Order of two Bloch levels at Γ in a tetragonal lattice with space group P4̄2₁m

A particle in the infinite continuum has H = −∇² + V, with

V = 0.5 C₁ − 0.3 C₂ − 0.5 C₃ + 0.5 C₄
C₁ = cos z
C₂ = cos x sin z − cos y sin z
C₃ = cos x cos y
C₄ = sin x sin y sin z

The coordinates are the phases bᵢ·r of the cell's reciprocal basis, so ∇² = ∂x² + ∂y² + 0.75∂z², with energies in units of ħ²b₁²/2m. Reciprocal vectors G = (h, j, l) have integer entries, and |G|² = h² + j² + 0.75l².

At Bloch vector k = (0, 0, 0), sector A is even under (x, y, z) → (y + π, x + π, z), and odd under (−y + π, −x + π, z). Sector B is odd under (−y + π, −x + π, z) and (−x + π, y + π, −z). Bound their lowest levels, E_A and E_B, and Δ = E_B − E_A.

Bounds are rounded outwards (lower ones down, upper ones up). Percentages and bounds on Δ come from the printed numbers.

Term by term V ≥ −(0.5×1 + 0.3×2 + 0.5×1 + 0.5×1) = −2.1, and subdividing the cell proves V ≥ v = −1.01.

Sector A has symmetrized waves of kinetic energy 1, 1.75, 1.75, …, of which 17 are needed.

function | kinetic energy t | mean square
f₁ = sin x − sin y | 1 | 1
f₂ = sin x sin z − sin y sin z | 1.75 | 1/2
f₃ = sin x cos z − sin y cos z | 1.75 | 1/2
f₄ = sin(x + y) sin z | 2.75 | 1/4
f₅ = sin x sin 2z − sin y sin 2z | 4 | 1/2
f₆ = sin x cos 2z − sin y cos 2z | 4 | 1/2
f₇ = sin 2x sin z + sin 2y sin z | 4.75 | 1/2
f₈ = sin(2x + y) − sin(x + 2y) | 5 | 1
f₉ = sin(2x − y) + sin(x − 2y) | 5 | 1
f₁₀ = sin(x + y) sin 2z | 5 | 1/4
f₁₁ = sin(2x + y) sin z − sin(x + 2y) sin z | 5.75 | 1/2
f₁₂ = sin(2x + y) cos z − sin(x + 2y) cos z | 5.75 | 1/2
f₁₃ = sin(2x − y) sin z + sin(x − 2y) sin z | 5.75 | 1/2
f₁₄ = sin(2x − y) cos z + sin(x − 2y) cos z | 5.75 | 1/2
f₁₅ = sin 2x sin 2z + sin 2y sin 2z | 7 | 1/2
f₁₆ = sin(2x + y) sin 2z − sin(x + 2y) sin 2z | 8 | 1/2
f₁₇ = sin(2x − y) sin 2z + sin(x − 2y) sin 2z | 8 | 1/2

C₁f₁ = f₃
C₂f₁ = −f₄ + (1/2) f₇
C₃f₁ = (1/4) f₈ + (1/4) f₉
C₄f₁ = −(1/2) f₂ − (1/4) f₁₁ + (1/4) f₁₃
Vf₁ = −0.25 f₂ + 0.5 f₃ + 0.3 f₄ − 0.15 f₇ − 0.125 f₈ − 0.125 f₉ − 0.125 f₁₁ + 0.125 f₁₃
C₁f₃ = (1/2) f₁ + (1/2) f₆
C₂f₃ = −(1/2) f₁₀ + (1/4) f₁₅
C₃f₃ = (1/4) f₁₂ + (1/4) f₁₄
C₄f₃ = −(1/4) f₅ − (1/8) f₁₆ + (1/8) f₁₇
Vf₃ = 0.25 f₁ − 0.125 f₅ + 0.25 f₆ + 0.15 f₁₀ − 0.125 f₁₂ − 0.125 f₁₄ − 0.075 f₁₅ − 0.0625 f₁₆ + 0.0625 f₁₇

So f₁ has energy θ = 1, and squared couplings (after normalization) w₂ = 0.25²/2 = 0.03125, w₃ = 0.5²/2 = 0.125, w₄ = 0.3²/4 = 0.0225, w₇ = 0.15²/2 = 0.01125, w₈ = 0.125² = 0.015625, w₉ = 0.125² = 0.015625, w₁₁ = 0.125²/2 = 0.0078125 and w₁₃ = 0.125²/2 = 0.0078125. Orthogonal to f₁ and f₃, H ≥ t + v ≥ 1.75 − 1.01 = 0.74. So E = 0.609 is a lower bound if the Schur complement of H − E on f₁ and f₃ is nonnegative. Each other function lowers that by at most the product of its couplings over t + v − E, which leaves [[a, b], [b, c]], with
a = 0.391 − 0.03125/0.131 − 0.0225/1.131 − 0.01125/3.131 − 0.03125/3.381 − 0.015625/4.131 ≥ 0.1159
c = 0.5705 − 0.0390625/2.381 − 0.005625/3.381 − 0.015625/4.131 − 0.0028125/5.381 − (1/256)/6.381 ≥ 0.5475
b = 0.25
As a > 0 and ac ≥ b², E_A ≥ 0.609. From above, f₁ + u f₃ has energy (1 + 0.5 u + 0.875 u²)/(1 + 0.5 u²), and u = −0.56 gives E_A ≤ 0.860.

Sector B starts at t = 1, 1.75, 4, …, of which nine are needed.

function | t | mean square
g₁ = cos x + cos y | 1 | 1
g₂ = cos x cos z + cos y cos z | 1.75 | 1/2
g₃ = cos x cos 2z + cos y cos 2z | 4 | 1/2
g₄ = cos 2x sin z − cos 2y sin z | 4.75 | 1/2
g₅ = cos 2x cos y + cos x cos 2y | 5 | 1/2
g₆ = cos 2x cos y cos z + cos x cos 2y cos z | 5.75 | 1/4
g₇ = sin 2x sin y sin z + sin x sin 2y sin z | 5.75 | 1/4
g₈ = cos 2x sin 2z − cos 2y sin 2z | 7 | 1/2
g₉ = sin 2x sin y sin 2z + sin x sin 2y sin 2z | 8 | 1/4

C₁g₁ = g₂
C₂g₁ = (1/2) g₄
C₃g₁ = (1/2) g₁ + (1/2) g₅
C₄g₁ = (1/2) g₇
Vg₁ = −0.25 g₁ + 0.5 g₂ − 0.15 g₄ − 0.25 g₅ + 0.25 g₇
C₁g₂ = (1/2) g₁ + (1/2) g₃
C₂g₂ = (1/4) g₈
C₃g₂ = (1/2) g₂ + (1/2) g₆
C₄g₂ = (1/4) g₉
Vg₂ = 0.25 g₁ − 0.25 g₂ + 0.25 g₃ − 0.25 g₆ − 0.075 g₈ + 0.125 g₉

Here θ = 1 − 0.25 = 0.75, and w₂ = 0.5²/2 = 0.125, w₄ = 0.15²/2 = 0.01125, w₅ = 0.25²/2 = 0.03125 and w₇ = 0.25²/4 = 0.015625. Keeping g₁ and g₂, with E = 0.59 below 4 − 1.01:
a = 0.16 − 0.01125/3.15 − 0.03125/3.4 − 0.015625/4.15 ≥ 0.1434
c = 0.455 − 0.03125/2.4 − 0.015625/4.15 − 0.0028125/5.4 − (1/256)/6.4 ≥ 0.437
b = 0.25
As a > 0 and ac ≥ b², E_B ≥ 0.59. From above, g₁ + u g₂ has energy (0.75 + 0.5 u + 0.75 u²)/(1 + 0.5 u²), and u = −0.56 gives E_B ≤ 0.610.

So far −0.27 ≤ Δ ≤ 0.001, which leaves the order open. Now let P project on a sector's n functions of least kinetic energy, listed above or not. Ritz's upper bound ignores the rest. Schur's lower bound keeps the couplings to them, but lowers V to −1.01 among them. Aronszajn's lowers W = V + 1.01 ≥ 0 to WP(PWP)⁻¹PW, and also bounds the second level, which Temple's inequality needs.

sector | n | Ritz (upper) | Schur | Aronszajn | Temple | (upper − best lower)/splitting | time
A | 1 | 1.00 | 0.44 | 0.54 | no bound | 220% | 5 ms
A | 3 | 0.831 | 0.783 | 0.787 | 0.256 | 21% | 4 ms
A | 9 | 0.816 | 0.800 | 0.800 | 0.748 | 7.7% | 4 ms
A | 21 | 0.80382 | 0.80342 | 0.80343 | 0.80073 | 0.19% | 6 ms
A | 49 | 0.8034847 | 0.8034755 | 0.8034756 | 0.8033569 | 0.0044% | 9 ms
A | 111 | 0.80347622 | 0.80347621 | 0.80347621 | 0.80347601 | 4.8×10⁻⁶% | 27 ms
B | 1 | 0.75 | 0.38 | 0.46 | 0.31 | 139% | 4 ms
B | 3 | 0.607 | 0.591 | 0.592 | 0.551 | 7.2% | 5 ms
B | 7 | 0.59496 | 0.59448 | 0.59449 | 0.59211 | 0.22% | 5 ms
B | 17 | 0.594562 | 0.594550 | 0.594550 | 0.594437 | 0.0057% | 5 ms
B | 38 | 0.59455111 | 0.59455109 | 0.59455109 | 0.59455084 | 9.6×10⁻⁶% | 8 ms

Hence −0.20892513 ≤ Δ ≤ −0.20892510, and B is lower. Among all the levels at this k (uncertified), E_A is shared by bands 4 and 5.

First-order perturbation theory gives Δ = −0.25. Second order gives 1 − 0.15625/0.75 − 0.0225/1.75 − 0.01125/3.75 − 0.03125/4 − 0.015625/4.75 ≈ 0.7647 for A, which is provably too low, by about 19% of |Δ|. For B it gives 0.75 − 0.125/0.75 − 0.01125/3.75 − 0.03125/4 − 0.015625/4.75 ≈ 0.5692, which is provably too low, by about 12% of |Δ|.

Against E_A ≈ 0.80348, at n = 9 the Ritz value, 0.81591, is 0.01243 too high and the Schur bound, 0.80004, is 0.00344 too low. The omitted part of the state has mean kinetic energy 5.2 and mean potential −0.1 (uncertified), where the bound assumes −1.01. Giving every omitted function the least of their kinetic energies, 4.75, makes the Schur bound 0.79743, which multiplies its error by 1.8. Using the floor −2.1 instead makes the Schur bound 0.79240, which multiplies its error by 3.2.